The vertical singlet–triplet gap of NHCHCHCHCHNH, by partitioning

C₄H₆N₂ is the planar all-trans zigzag NH–CH–CH–CH–CH–NH, numbered 1 to 6 in that order. Its chain bonds lie in the yz plane at ±30° to +y, with the even atoms towards +z, and all its angles are 120°, with the zigzag continued by the H on N1 and the H on N6. Its bonds, and their symmetric copies, are N1–C2 = 1.28, C2–C3 = 1.46, C3–C4 = 1.36, N–H = 1.01 and C–H = 1.09 Å. Ĥ is the Coulomb Hamiltonian of 6 π electrons (38 more are frozen) in 6 orbitals: π₁² π₂² π₃² of Hartree–Fock (RHF) in cc-pVDZ, and the 3 virtual π combinations closest to the STO-3G space. Its rounded integrals define a finite-basis problem, not the continuum one. Energies are in mEh, with totals counted from E(RHF) = −263.825 Eh. The Fock levels are π₁ −500 (19% each on C3 and C4), π₂ −455 (26% each on N1 and N6), π₃ −342 (28% each on C3 and C4), π₄ 148 (21% each on C3 and C4), π₅ 289 (29% each on C2 and C5) and π₆ 392 (27% each on C3 and C4). Percentages are uncertified weights of orbitals on atoms and, below, of vectors in excitations i → a of the RHF determinant (only the largest are listed). The active orbitals are then relaxed to minimize the mean energy of the two states below (CASSCF), and keep their names.

Bound G = E(triplet) − E(singlet) between the lowest states of each spin in these orbitals (labels in C₂h), from growing sets of perturbatively selected configurations. Bounds are rounded outwards. Widths are taken from the printed bounds; other table entries, intermediate steps and diagnostics use unrounded values.

As an exception, the bounds on G come from the printed bounds on the two energies. The Ritz bound U is rounded up.

Each set starts from the heaviest configuration in its spin's lowest state, as found by an untimed diagonalization. The kept configurations give a Ritz bound U, with residual r. Replacing Ĥ's block among the others by anything smaller gives a lower bound, as a small Schur complement. Two choices are a flat floor q, and a scaled diagonal U + κ(D − U), with D each configuration's mean energy. The best q and κ are found from that whole block, and proved by Cholesky factorizations. For small r, the scaled bound is usually about U − e₂/κ, where e₂ = Σr²/(D − U) is the second-order correction.

The singlet (92 ¹Ag states) starts from RHF's occupations. Its largest second-order terms are 11.1 (π₃² → π₄²), 9.09 (π₂ π₃ → π₄ π₅) and 9.02 (π₁ π₃ → π₄ π₆). With a residual norm of 247.10 and q = 151, the flat bound is 77.24 − √(73.76² + 247.10²) ≈ −180.7.
kept | ms | U | ‖r‖ | q | flat bound | e₂ | κ | scaled bound | state that limits κ
1 | 8 | 3.5 | 247 | 151 | −180.7 | 72.5 | 0.23 | −163.0 | 26% π₃² → π₄²
4 | 7 | −21.4 | 233 | 275 | −157.6 | 55.8 | 0.38 | −139.9 | 13% π₂² → π₅²
6 | 7 | −37.8 | 206 | 285 | −144.3 | 41.2 | 0.40 | −127.6 | 11% π₁ π₃ → π₄²
14 | 9 | −66.6 | 144 | 293 | −133.5 | 17.4 | 0.45 | −109.2 | 8.0% π₁² π₃ → π₄² π₅
26 | 8 | −82.7 | 93.2 | 383 | −105.2 | 5.72 | 0.48 | −96.5 | 8.8% π₁² π₃ → π₄² π₅
41 | 11 | −87.8 | 52.2 | 525 | −93.0 | 1.67 | 0.49 | −91.7 | 8.7% π₁² π₃ → π₄² π₅
With 26 kept, the scaled bound is 6.6 under the uncertified −89.899, and the flat one 15. Plain U − e₂ is no bound: with 1 kept it gives −69.0, above that −89.899.

The triplet (99 ³Bu states) starts from π₃ → π₄. Left outside is a state that is 46% π₁ → π₄, too low for a useful κ. With a residual norm of 234.79 and q = 125, the flat bound is 134.42 − √(9.42² + 234.79²) ≈ −100.6.
kept | ms | U | ‖r‖ | q | flat bound | e₂ | κ | scaled bound | state that limits κ
1 | 5 | 143.9 | 235 | 125 | −100.6 | – | – | – | 46% π₁ → π₄
3 | 8 | 116.9 | 227 | 204 | −74.3 | 75.6 | 0.19 | −53.8 | 25% π₂ π₃ → π₄²
8 | 10 | 83.8 | 200 | 229 | −71.0 | 43.3 | 0.32 | −29.8 | 21% π₂ π₃ → π₄²
19 | 10 | 62.1 | 167 | 254 | −82.9 | 29.2 | 0.42 | −17.2 | 14% π₂² → π₄ π₅
27 | 8 | 47.1 | 139 | 276 | −63.5 | 16.8 | 0.48 | 1.4 | 15% π₂² → π₄ π₅
45 | 10 | 32.0 | 75.6 | 287 | 1.7 | 4.46 | 0.58 | 22.7 | 17% π₂² → π₄ π₅
With 27 kept, the scaled bound is 25 under the uncertified 26.165, and the flat one 90. Plain U − e₂ is no bound: with 3 kept it gives 41.3, above that 26.165. Ignoring the signs outside the kept 27, as Gershgorin's discs do, would cut κ from 0.48 to −0.07.

Factorizations show that no other symmetry of either spin in this space falls below its bound. Row by row, with the better lower bound, G lies in [−104.1, 306.9], [−32.4, 256.8], [8.0, 211.4], [49.4, 171.3], [84.1, 143.6] and [110.5, 123.7]. The last is [3.00, 3.37] eV, with a width of 11% of the uncertified |G| = 116.1 mEh. In this space the singlet is lower, as row 3 is the first to show.

Varying C3–C4, with new orbitals and about 45% kept:
C3–C4 | singlet | energy | triplet | energy | G
1.20 Å | ¹Ag, 88% RHF's occupations | [−55.8, −52.5] | ³Bu, 71% π₃ → π₄ | [92.9, 101.7] | [145.4, 157.5]
1.36 Å | ¹Ag, 86% RHF's occupations | [−91.7, −87.8] | ³Bu, 77% π₃ → π₄ | [22.7, 32.0] | [110.5, 123.7]
1.50 Å | ¹Ag, 83% RHF's occupations | [−75.9, −70.9] | ³Bu, 79% π₃ → π₄ | [7.6, 16.7] | [78.5, 92.6]
1.60 Å | ¹Ag, 80% RHF's occupations | [−51.9, −47.2] | ³Bu, 80% π₃ → π₄ | [12.1, 21.0] | [59.3, 72.9]

So G falls at each step from 1.20 Å to 1.60 Å.